The vorticity at which a superconducting disc nucleates in a uniform field

The linearized Ginzburg–Landau operator H = (−i∇ − A)² + 4r² acts on the continuum disc r < 1, with ∂ψ/∂r = −2ψ at r = 1. The field is B = 4, so A_φ = 2r. Which angular factor e^(imφ) has the lowest level E, and what is E?

Bounds are rounded outwards (lower ones down, upper ones up). Gaps come from the printed numbers.

The enclosed flux is Φ = 2r² quanta, and sector m has the potential (m − Φ)²/r² + 4r². Since 0 ≤ Φ ≤ 2, any m < 0 or m > 2 has a higher potential everywhere than the nearer of those two, and can't be lowest. Put x = r² and write the radial function as r^|m| f(x). For f > 0 obeying the boundary conditions, a sector's lowest level lies within the range of Hf/f (Barta). When its numerator and denominator are expanded in x^j(1 − x)^(n − j), with n the larger degree, Hf/f is a weighted mean of the ratios of their coefficients. Numerical solutions suggest separating the sectors at 6.6.

m = 0: Hf = −4x f″ − 4f′ + 8x f, with f′(1) = −f(1).
  f = 4 − 6x + 4x² − x³, f′ = −6 + 8x − 3x²,
  Hf/f = (24 − 32x − 12x² + 32x³ − 8x⁴)/(4 − 6x + 4x² − x³).
The ratios are 24/4 ≈ 6.00, 64/10 ≈ 6.40, 36/10 ≈ 3.60, 8/5 ≈ 1.60, 4/1 ≈ 4.00, all below 6.6.

m = 1: Hf = −4x f″ − 8f′ − (4 − 8x)f, with f′(1) = −(3/2)f(1).
  f = 8 − 11x + 8x² − 4x³ + x⁴, f′ = −11 + 16x − 12x² + 4x³,
  Hf/f = (56 − 84x + 72x² − 36x⁴ + 8x⁵)/(8 − 11x + 8x² − 4x³ + x⁴).
The ratios are 56/8 ≈ 7.00, 196/29 ≈ 6.76, 296/44 ≈ 6.73, 272/34 ≈ 8.00, 124/13 ≈ 9.54, 16/2 ≈ 8.00, all above 6.6.

m = 2: Hf = −4x f″ − 12f′ − (8 − 8x)f, with f′(1) = −2f(1).
  f = 6 − 9x + 5x² − x³, f′ = −9 + 10x − 3x²,
  Hf/f = (60 − 40x − 52x² + 48x³ − 8x⁴)/(6 − 9x + 5x² − x³).
The ratios are 60/6 ≈ 10.00, 200/15 ≈ 13.33, 188/14 ≈ 13.43, 64/6 ≈ 10.67, 8/1 ≈ 8.00, all above 6.6.

So the ground state has m = 0. Polynomials fitted to flatten Hf/f about the numerical energies, checked exactly, for it and for m = 1, which lies about 2.21 higher:
degree | E ≥ | E ≤ | m = 1 level ≥ | ≤ | E's gap/splitting | seconds
3 | 5.00 | 5.51 | 7.07 | 7.84 | 0.23 | 0.01
4 | 5.277 | 5.333 | 7.474 | 7.555 | 0.025 | 0.02
6 | 5.30903 | 5.30937 | 7.51708 | 7.51757 | 1.5e-4 | 0.02
8 | 5.30920903 | 5.30921000 | 7.5173236 | 7.5173251 | 4.4e-7 | 0.03

The candidate sectors' lowest levels are about 5.309 (m = 0), 7.517 (m = 1) and 11.437 (m = 2).

The lowest sector as B is scaled:
factor | m | lower | upper
0.3 | 0 | 4.1231 | 4.1232
0.55 | 0 | 4.4095 | 4.4096
0.85 | 0 | 4.9586 | 4.9587
1 | 0 | 5.3092 | 5.3093
1.1 | 0 | 5.5682 | 5.5683